Sharing the field among bonds: the XYZ model in a field on an infinite zigzag ladder

Each site has a spin ½ with Pauli matrices X, Y, Z, and a string is a product of these. H is the sum of h over all shifts of the site numbers by multiples of 2. Enclose the ground-state energy per cell, e₀, for
  (a) h = −5X₁X₂ − 2Y₁Y₂ − Z₁Z₂ − 5X₁X₃ − 2Y₁Y₃ − Z₁Z₃ − 2X₂X₃ + Y₂Y₃ + 2Z₂Z₃ − 2X₂X₄ + Y₂Y₄ + 2Z₂Z₄ − 8Z₁ − 8Z₂
  (b) h = −4X₁X₂ − Y₁Y₂ − Z₁Z₂ − 5X₁X₃ − Y₁Y₃ − Z₁Z₃ − 5X₂X₃ − Z₂Z₃ − 2X₂X₄ − 4Z₁ − 4Z₂
  (c) h = −2X₁X₂ + Y₁Y₂ + 2Z₁Z₂ − 4X₁X₃ − 2X₂X₃ − 2X₂X₄ − 2Z₁ − 2Z₂
  (d) h = −7X₁X₂ − Y₁Y₂ + Z₁Z₂ − 7X₁X₃ − Y₁Y₃ + Z₁Z₃ − 4X₂X₃ − Y₂Y₃ − 4X₂X₄ − Y₂Y₄ − 14Z₁ − 10Z₂

Bounds are rounded outwards (lower ones down, upper ones up). Percentages come from the rounded numbers as printed.

(a) Giving each term its own lowest eigenvalue, e₀ ≥ −42. On one bond, ZZ = q = ±1 is conserved, so YY = −qXX and the second Z is q times the first. That leaves two anticommuting strings, so xXX + yYY + zZZ with fields −b and −b′ has the lowest level qz − √((x − qy)² + (b + qb′)²), listed below for q = 1 and then −1. Each site's field may be divided among its bonds so as to raise the total. Split h, up to shifts, into the left sides of
  −5X₁X₂ − 2Y₁Y₂ − Z₁Z₂ − 2Z₁ − 2Z₂ ≥ min(−1 − √(3² + 4²), 1 − √(7² + 0²)) = −6
  −5X₁X₃ − 2Y₁Y₃ − Z₁Z₃ − 2Z₁ − 2Z₃ ≥ −6
  −2X₂X₃ + Y₂Y₃ + 2Z₂Z₃ − 2Z₂ − 2Z₃ ≥ min(2 − √(3² + 4²), −2 − √(1² + 0²)) = −3
  −2X₂X₄ + Y₂Y₄ + 2Z₂Z₄ − 2Z₂ − 2Z₄ ≥ −3
So e₀ ≥ −18.

Both values of q tie on every bond, as these fields are tuned to make a product state exact. With ⟨Z⟩ = 1/2 and ⟨X⟩ = √3/2 on every site, ⟨h⟩ = −14·(3/4) + 2·(1/4) − 16·(1/2) = −18. The bounds meet, so e₀ = −18.

(b) Term by term, e₀ ≥ −29. Split h, up to shifts, into the left sides of
  −4X₁X₂ − Y₁Y₂ − Z₁Z₂ − (3/2)Z₂ ≥ min(−1 − √(3² + (3/2)²), 1 − √(5² + (3/2)²)) = −1 − 3√5/2
  −5X₁X₃ − Y₁Y₃ − Z₁Z₃ − (3/2)Z₁ − Z₃ ≥ min(−1 − √(4² + (5/2)²), 1 − √(6² + (1/2)²)) = −1 − √89/2
  −5X₂X₃ − Z₂Z₃ − (3/2)Z₂ − (3/2)Z₃ ≥ min(−1 − √(5² + 3²), 1 − √(5² + 0²)) = −1 − √34
  −2X₂X₄ − (1/2)Z₂ − (1/2)Z₄ ≥ min(−√(2² + 1²), −√(2² + 0²)) = −√5
So e₀ ≥ −3 − 5√5/2 − √34 − √89/2 ≥ −19.1382.

For an upper bound, take the state (unnormalized, with Z = 1 on ↑), repeated every two sites:
  6|↑↑⟩ + 4|↑↓⟩ + 4|↓↑⟩ + 3|↓↓⟩ on sites 2 and 3, with ⟨X₂⟩ = ⟨X₃⟩ = 72/77, ⟨Y₂⟩ = ⟨Y₃⟩ = 0, ⟨Z₂⟩ = ⟨Z₃⟩ = 27/77, ⟨X₂X₃⟩ = 68/77, ⟨Z₂Z₃⟩ = 13/77
A term's mean is the product of its parts' means in the blocks. This gives ⟨h⟩ = −4·(72/77)·(72/77) − (27/77)·(27/77) − 5·(72/77)·(72/77) − (27/77)·(27/77) − 5·(68/77) − 13/77 − 2·(72/77)·(72/77) − 4·(27/77) − 4·(27/77) ≤ −17.2533.

Hence −19.1382 ≤ e₀ ≤ −17.2533, a gap of 11% of the trial energy's depth below the spectrum's mean (at 0). A ring of 12 sites gives −17.305 (uncertified).

(c) Term by term, e₀ ≥ −17. Split h, up to shifts, into the left sides of
  −2X₁X₂ + Y₁Y₂ + 2Z₁Z₂ − 2Z₁ − 2Z₂ ≥ min(2 − √(3² + 4²), −2 − √(1² + 0²)) = −3
  −4X₁X₃ ≥ min(−√(4² + 0²), −√(4² + 0²)) = −4
  −2X₂X₃ ≥ min(−√(2² + 0²), −√(2² + 0²)) = −2
  −2X₂X₄ ≥ −2
So e₀ ≥ −11.

For an upper bound, take these blocks side by side, repeated every two sites:
  7|↑⟩ + 6|↓⟩ on site 1, with ⟨X₁⟩ = 84/85, ⟨Y₁⟩ = 0, ⟨Z₁⟩ = 13/85
  5|↑⟩ + 4|↓⟩ on site 2, with ⟨X₂⟩ = 40/41, ⟨Y₂⟩ = 0, ⟨Z₂⟩ = 9/41
This gives ⟨h⟩ = −2·(84/85)·(40/41) + 2·(13/85)·(9/41) − 4·(84/85)·(84/85) − 2·(40/41)·(84/85) − 2·(40/41)·(40/41) − 2·(13/85) − 2·(9/41) ≤ −10.3443.

Hence −11 ≤ e₀ ≤ −10.3443, a gap of 6.3% of the trial energy's depth below the spectrum's mean (at 0). A ring of 12 sites gives −10.372.

(d) Term by term, e₀ ≥ −52. Split h, up to shifts, into the left sides of
  −7X₁X₂ − Y₁Y₂ + Z₁Z₂ − 4Z₁ − 4Z₂ ≥ min(1 − √(6² + 8²), −1 − √(8² + 0²)) = −9
  −7X₁X₃ − Y₁Y₃ + Z₁Z₃ − 4Z₁ − 4Z₃ ≥ −9
  −4X₂X₃ − Y₂Y₃ − 2Z₂ − 2Z₃ ≥ min(−√(3² + 4²), −√(5² + 0²)) = −5
  −4X₂X₄ − Y₂Y₄ − 2Z₂ − 2Z₄ ≥ −5
So e₀ ≥ −28.

With ⟨Z⟩ = 1/2 and ⟨X⟩ = √3/2 on every site, ⟨h⟩ = −22·(3/4) + 2·(1/4) − 24·(1/2) = −28. The bounds meet, so e₀ = −28.